Blume–Capel model on the checkerboard lattice, with J₁, J₂, J₂′, J₄, h and D

The infinite checkerboard lattice consists of the integer points (x, y) with x + y odd, with metric R² = x² + y². Only symmetries that also keep the grid of points with x and y both even count. Each site has a spin S = 0 or ±1, and H = Σ J SᵢSⱼ + Σ D Sᵢ² − Σ h Sᵢ, counting each pair once, with couplings labelled by symmetry class.

class | R² | example | pairs per site
1 | 2 | (1,0) to (0,1) | 2
2 | 4 | (−1,0) to (1,0) | 1
2′ | 4 | (0,1) to (2,1) | 1
4 | 10 | (3,0) to (0,1) | 4

Bound the ground-state energy per site, E₀, for (J₁, J₂, J₂′, J₄, h, D) = (3, 1, −1, −1, 1, 3), (−6, 6, −6, 1, 2, 7), (10, 1, −2, −2, 2, 13) and (3, 2, −2, −1, 5, 3).

With spatial averages M = ⟨S⟩, Q = ⟨S²⟩ and C = ⟨SᵢSⱼ⟩, the energy per site is E = 2J₁C₁ + J₂C₂ + J₂′C₂′ + 4J₄C₄ − hM + DQ. An inequality that holds in every state of a small cluster can be averaged over all the cluster's symmetry images. That makes it a linear constraint on these moments in any configuration, periodic or not. Below, a, b, c, … are the values on a cluster's sites, in order, and brackets give the classes of their pairs. Each step adds a constraint that the last optimum violates, and minimizes E again. The steps were picked from a wider search, with the final certificate known.

For (3, 1, −1, −1, 1, 3), E = −M + 3Q + 6C₁ + C₂ − C₂′ − 4C₄. Term by term, E ≥ −13 at the moments (M, Q, C₁, C₂, C₂′, C₄) = (1, 0, −1, −1, 1, 1).
On the site a (1,0), the integer N = a has ⟨N⟩ = M and ⟨N²⟩ = Q, so N(N−1) ≥ 0 gives L₁ = −M + Q ≥ 0. It was −1 at the last optimum; now linear programming gives E ≥ −12 at (0, 0, −1, −1, 1, 1).
On (1,0), (0,1) [in class 1], (a+b)(a+b−1) ≥ 0 gives L₂ = −M + Q + C₁ ≥ 0. It was −1; now E ≥ −11 at (−1, 0, −1, −1, 1, 1).
On the sites of L₂, (a+b)(a+b+1) ≥ 0 gives L₃ = M + Q + C₁ ≥ 0. It was −2; now E ≥ −9 at (0, 1, −1, −1, 1, 1).
On the triangle a (1,0), b (−2,1), c (0,1) [ac in class 1; bc in 2′; ab in 4], −ab + ac − bc ≥ −1 in all 3³ states, so L₄ = 1 + C₁ − C₂′ − C₄ ≥ 0. It was −2; now E ≥ −7 at (0, 1, −1, −1, −1, 1).
On (−1,0), (1,0), (0,1) [ac, bc in 1; ab in 2], ab + ac + bc ≥ −1 in all 3³ states, so L₅ = 1 + 2C₁ + C₂ ≥ 0. It was −2; now E ≥ −5 at (0, 0, 0, −1, 0, 1).
On a (0,−1), b (1,0), c (3,0), d (0,1) [ab, bd in 1; ad, bc in 2; ac, cd in 4], N = a+b−c+d has ⟨N⟩ = 2M and ⟨N²⟩ = 4Q + 4C₁ − 4C₄, so N(N−1) ≥ 0 gives L₆ = −M + 2Q + 2C₁ − 2C₄ ≥ 0. It was −2; now E ≥ −7/3 at (−2/3, 2/3, 0, −1, 0, 1).
On the square a (0,−1), b (−1,0), c (1,0), d (0,1) [ab, ac, bd, cd in 1; ad, bc in 2], N = a+b+c+d has ⟨N⟩ = 4M and ⟨N²⟩ = 4Q + 8C₁ + 4C₂, so N(N+1) ≥ 0 gives L₇ = M + Q + 2C₁ + C₂ ≥ 0. It was −1; now E ≥ −2 at (0, 1, −1, 1, 0, 0).
The certificate is E + 2 = L₄ + (1/2)L₅ + (3/2)L₆ + (1/2)L₇ + (1/2)(1 − Q), in which no term is negative. From above, a search of periodic cells suggests S = −1 where 3x + y ≡ 1, 3 mod 8; otherwise S = +1 (8-site cell). Per cell SᵢSⱼ sums to −8 over 16, 0 over 8, 0 over 8 and 16 over 32 pairs, and the moments are (0, 1, −1/2, 0, 0, 1/2), so E₀ = −2.
Relative to the ordering energy (a uniformly random configuration’s energy minus this one’s), 2 + 2 = 4, the gap went 275%, 250%, 225%, 175%, 125%, 75%, 8.3%, 0, and dropping one constraint reopens it to 25% (L₄), 8.3% (L₅), 75% (L₆) or 8.3% (L₇). The simpler choice of S = −1 where y ≡ 0 mod 3; otherwise S = +1 (6-site cell) has moments (1/3, 1, −1/3, 1/3, 1/3, 1/3), so the certificate's nonzero terms are L₅ = 2/3, L₆ = 1/3 and L₇ = 1, and it lies (1/2)·(2/3) + (3/2)·(1/3) + (1/2)·1 = 4/3 above the lower bound.

For (−6, 6, −6, 1, 2, 7), E = −2M + 7Q − 12C₁ + 6C₂ − 6C₂′ + 4C₄. With L₁ to L₇, E ≥ −28 at (0, 0, 1, −1, 1, −1).
On (0,1), (2,1) [in class 2′], (a−b)(a−b−1) ≥ 0 gives L₈ = Q − C₂′ ≥ 0. It was −1; now E ≥ −23 at (1, 1, 1, −1, 1, −1).
On (−1,0), (1,0) [in class 2], (a+b)(a+b−1) ≥ 0 gives L₉ = −M + Q + C₂ ≥ 0. It was −1; now E ≥ −21 at (0, 1, 1, −1, 1, −1).
On the sites of L₄, (a+b−c)(a+b−c−1) ≥ 0 gives L₁₀ = −M + 3Q − 2C₁ − 2C₂′ + 2C₄ ≥ 0. It was −3; now E ≥ −15 at (0, 1, 1, −1, 1, 1/2).
On the sites of L₅, (a+b−c)(a+b−c+1) ≥ 0 gives L₁₁ = M + 3Q − 4C₁ + 2C₂ ≥ 0. It was −3; now E ≥ −9 at (1, 1, 1, 0, 1, 1).
On the sites of L₅, (2a+2b−c)(2a+2b−c−1) ≥ 0 gives L₁₂ = −3M + 9Q − 8C₁ + 8C₂ ≥ 0. It was −2; now E ≥ −43/5 at (−1/5, 1, 1/5, −1, 1, −2/5).
On the sites of L₄, (a+2b−2c)(a+2b−2c−1) ≥ 0 gives L₁₃ = −M + 9Q − 4C₁ − 8C₂′ + 4C₄ ≥ 0. It was −6/5; now E ≥ −8 at (5/7, 1, 1, 1/7, 13/14, 11/14).
On the sites of L₄, ab − ac − bc ≥ −1 in all 3³ states, so L₁₄ = 1 − C₁ − C₂′ + C₄ ≥ 0. It was −1/7; now E ≥ −53/7 at (5/7, 1, 1, 1/7, 1, 1).
On the sites of L₇, N = b+c−a−d has ⟨N⟩ = 0 and ⟨N²⟩ = 4Q − 8C₁ + 4C₂, so N(N−1) ≥ 0 gives L₁₅ = Q − 2C₁ + C₂ ≥ 0. It was −6/7; now E ≥ −5 at (1, 1, 1/2, 0, 1, 1/2).
The certificate is E + 5 = L₈ + 2L₉ + 4L₁₄ + 4L₁₅ + (1 − C₂′). Take S = −1 at (1,0), (0,1), (2,1), (1,2); otherwise S = +1, with periods (4,0), (0,4) (8-site 2×2 cell). Per cell SᵢSⱼ sums to 0 over 16, −8 over 8, 8 over 8 and 0 over 32 pairs, and the moments are (0, 1, 0, −1, 1, 0), so E₀ = −5.
Relative to the ordering energy, 14/3 + 5 = 29/3, the gap went 238%, 186%, 166%, 103%, 41%, 37%, 31%, 27%, 0, and dropping one constraint reopens it to 1.1% (L₈), 10% (L₉), 16% (L₁₄) or 27% (L₁₅). The simpler choice of S = +1 everywhere has moments (1, 1, 1, 1, 1, 1), so the certificate's nonzero term is L₉ = 1, and it lies 2·1 = 2 above the lower bound.

For (10, 1, −2, −2, 2, 13), E = −2M + 13Q + 20C₁ + C₂ − 2C₂′ − 8C₄. With L₁ to L₁₅, E ≥ −6 at (0, 1, −1, 1, 0, 0).
On the square a (1,0), b (0,1), c (2,1), d (1,2) [ab, ac, bd, cd in 1; ad, bc in 2′], N = a+b+c+d has ⟨N⟩ = 4M and ⟨N²⟩ = 4Q + 8C₁ + 4C₂′, so N(N+1) ≥ 0 gives L₁₆ = M + Q + 2C₁ + C₂′ ≥ 0. It was −1; now E ≥ −4 at (0, 1/2, −1/2, 1/2, 1/2, 0).
On the sites of L₄, a² + c² − ab + 2ac − bc ≥ 0 in all 3³ states, so L₁₇ = 2Q + 2C₁ − C₂′ − C₄ ≥ 0. It was −1/2; now E ≥ −38/11 at (2/11, 9/11, −7/11, 3/11, 3/11, 1/11).
On the sites of L₇, N = a+b+c+d has ⟨N⟩ = 4M and ⟨N²⟩ = 4Q + 8C₁ + 4C₂, so N(N−1) ≥ 0 gives L₁₈ = −M + Q + 2C₁ + C₂ ≥ 0. It was −4/11; now E ≥ −34/11 at (2/11, 9/11, −7/11, 7/11, 3/11, 1/11).
On (1,0), (3,0), (0,1) [ac in 1; ab in 2; bc in 4], a² + c² − ab + 2ac − bc ≥ 0 in all 3³ states, so L₁₉ = 2Q + 2C₁ − C₂ − C₄ ≥ 0. It was −4/11; now E ≥ −5/2 at (0, 3/4, −1/2, 1/4, 1/4, 1/4).
On a (1,0), b (−2,1), c (0,1), d (1,2), add these lines, whose means follow the arrows:
  3c² + a² + b² + d² → 6Q
  4(ac + cd) → 8C₁
  2ad − 5bc → −3C₂′
  −3(ab + bd) → −6C₄
Over 3⁴ states the least sum is −1, so L₂₀ = 1 + 6Q + 8C₁ − 3C₂′ − 6C₄ ≥ 0. It was −3/4; now E ≥ −2 at (2/11, 1, −7/11, 5/11, 1/11, 3/11).
On the sites of L₆, 2b² + 2ab − ac + ad − 2bc + 2bd − cd ≥ −1 in all 3⁴ states, so L₂₁ = 1 + 2Q + 4C₁ − C₂ − 2C₄ ≥ 0. It was −6/11; now E ≥ −5/3 at (0, 2/3, −1/2, 1/3, 1/3, 0).
The certificate is E + 5/3 = (5/6)L₁₆ + (1/3)L₁₇ + (17/6)L₁₈ + L₁₉ + (5/6)L₂₀ + (5/6)L₂₁. Take S = −1 where 5x + y ≡ 1, 3 mod 12; S = +1 for 7, 9; otherwise S = 0 (12-site cell). Per cell SᵢSⱼ sums to −12 over 24, 4 over 12, 4 over 12 and 0 over 48 pairs, which matches the optimum, so E₀ = −5/3.
Relative to the ordering energy, 26/3 + 5/3 = 31/3, the gap went 42%, 23%, 17%, 14%, 8.1%, 3.2%, 0, and dropping one constraint reopens it to 0.65% (L₁₆), 9.0% (L₁₈), 1.6% (L₁₉), 3.2% (L₂₀) or 3.2% (L₂₁). Dropping just L₁₇ costs nothing. For general couplings the multipliers are (2J₂ + 2J₂′ − 3h + D)/6 on L₁₆, (9J₁ − 4J₂ − 10J₂′ + 36J₄ − 3h − 2D)/6 on L₁₇, (2J₂ + 2J₂′ + 3h + D)/6 on L₁₈, (2J₂′ + h + 2D − 3J₁ − 4J₄)/2 on L₁₉, (2J₂ + 2J₂′ + D − 3J₁ − 12J₄)/6 on L₂₀ and (9J₁ − 4J₂ − 4J₂′ + 12J₄ − 5D)/6 on L₂₁. Varying h alone, the proof holds for 0 ≤ h ≤ 8/3.

For (3, 2, −2, −1, 5, 3), E = −5M + 3Q + 6C₁ + 2C₂ − 2C₂′ − 4C₄. With L₁ to L₂₁, E ≥ −5 at (1, 1, 0, 0, 1/2, 1/2).
On a (0,−1), b (−1,0), c (1,0), d (0,1), e (2,1), f (1,2), add:
  e + f − 6(a + b + c + d) → −22M
  2(a² + b² + c² + d²) → 8Q
  6(ac + bd) + 4(ab + cd) − ef → 19C₁
  4(ad + bc) → 8C₂
  −2(cf + de) → −4C₂′
  −2(af + be) → −4C₄
Over 3⁶ states the least sum is −7, so L₂₂ = 7 − 22M + 8Q + 19C₁ + 8C₂ − 4C₂′ − 4C₄ ≥ 0. It was −11; now E ≥ −45/13 at (6/13, 1, 3/13, −7/13, 3/13, 1).
On a (0,−1), b (−1,0), c (1,0), d (−2,1), e (0,1), f (2,1), g (−1,2), k (1,2), add:
  d + f − (g + k) − 6a − 8(b + c) − 10e → −32M
  6e² + 2(a² + b² + c²) → 12Q
  8(be + ce) + 6(ab + ac) + 4(eg + ek) − (dg + fk) → 34C₁
  6bc + 4ae + 2gk → 12C₂
  −4(de + ef) → −8C₂′
  −2(ag + ak + bf + cd + dk + fg) → −12C₄
Over 3⁸ states the least sum is −14, so L₂₃ = 7 − 16M + 6Q + 17C₁ + 6C₂ − 4C₂′ − 6C₄ ≥ 0. It was −8/13; now E ≥ −89/27 at (22/27, 25/27, 13/27, 1/27, 13/27, 1).
On a (1,−2), b (0,−1), c (2,−1), d (−1,0), e (1,0), f (3,0), g (0,1), k (2,1), l (1,2), add:
  a + l − 2(b + c + d + f + g + k) − 4e → −14M
  4(b² + c² + d² + f² + g² + k²) + 2e² → 26Q
  4(bd + be + ce + cf + dg + eg + ek + fk) − (ab + ac + gl + kl) → 28C₁
  8(bg + ck) − 2(de + ef) → 12C₂
  −3(ae + el) − 4(bc + gk) → −14C₂′
  −3(ag + ak + bl + cl) − 8(bf + cd + dk + fg) → −44C₄
  2(ad + af + dl + fl) − 4(bk + cg) → 0, in a further class 3, with R² = 8
Over 3⁹ states the least sum is −10, so L₂₄ = 5 − 7M + 13Q + 14C₁ + 6C₂ − 7C₂′ − 22C₄ ≥ 0. It was −191/27; now E ≥ −59/22 at (1, 1, 19/77, 281/308, 1/2, 115/154).
On a (−3,0), b (−1,0), c (1,0), d (3,0), e (−2,1), f (0,1), g (2,1), k (−3,2), l (−1,2), m (1,2), o (3,2), add:
  −(a + b + c + d + k + l + m + o) → −8M
  4f² + 2(e² + g²) → 8Q
  2(ae + bf + cf + dg + ek + fl + fm + go) → 16C₁
  ak + bl + cm + do − 6(ef + fg) → −8C₂′
  −2(af + bg + ce + df + em + fk + fo + gl) → −16C₄
Over 3¹¹ states the least sum is −8, so L₂₅ = 1 − M + Q + 2C₁ − C₂′ − 2C₄ ≥ 0. It was −1/2; now E ≥ −5/2 at (1/2, 1, 0, 0, 1/2, 1/2).
The certificate is E + 5/2 = (3/28)L₄ + (5/56)L₂₂ + (1/8)L₂₃ + (5/56)L₂₄ + (23/56)L₂₅ + (1/28)(1 − Q). Take S = −1 at (3,0), (−2,1), (0,1), (3,2); otherwise S = +1, with periods (4,4), (4,−4) (16-site 2√2×2√2 cell). Per cell SᵢSⱼ sums to 0 over 32, 0 over 16, 8 over 16 and 32 over 64 pairs, which matches the optimum, so E₀ = −5/2.
Relative to the ordering energy, 2 + 5/2 = 9/2, the gap went 56%, 21%, 18%, 4.0%, 0, and dropping one constraint reopens it to 0.74% (L₄), 2.8% (L₂₂), 1.6% (L₂₃), 14% (L₂₄) or 4.0% (L₂₅). As C₂ = (5/7)L₄ − (1/14)L₂₂ + (1/6)L₂₃ + (2/21)L₂₄ − (37/21)L₂₅ − (2/21)(1 − Q), any configuration within ε of E₀ has −(296/69)ε ≤ C₂ ≤ (20/3)ε.

The searches whose results were kept took 3 s.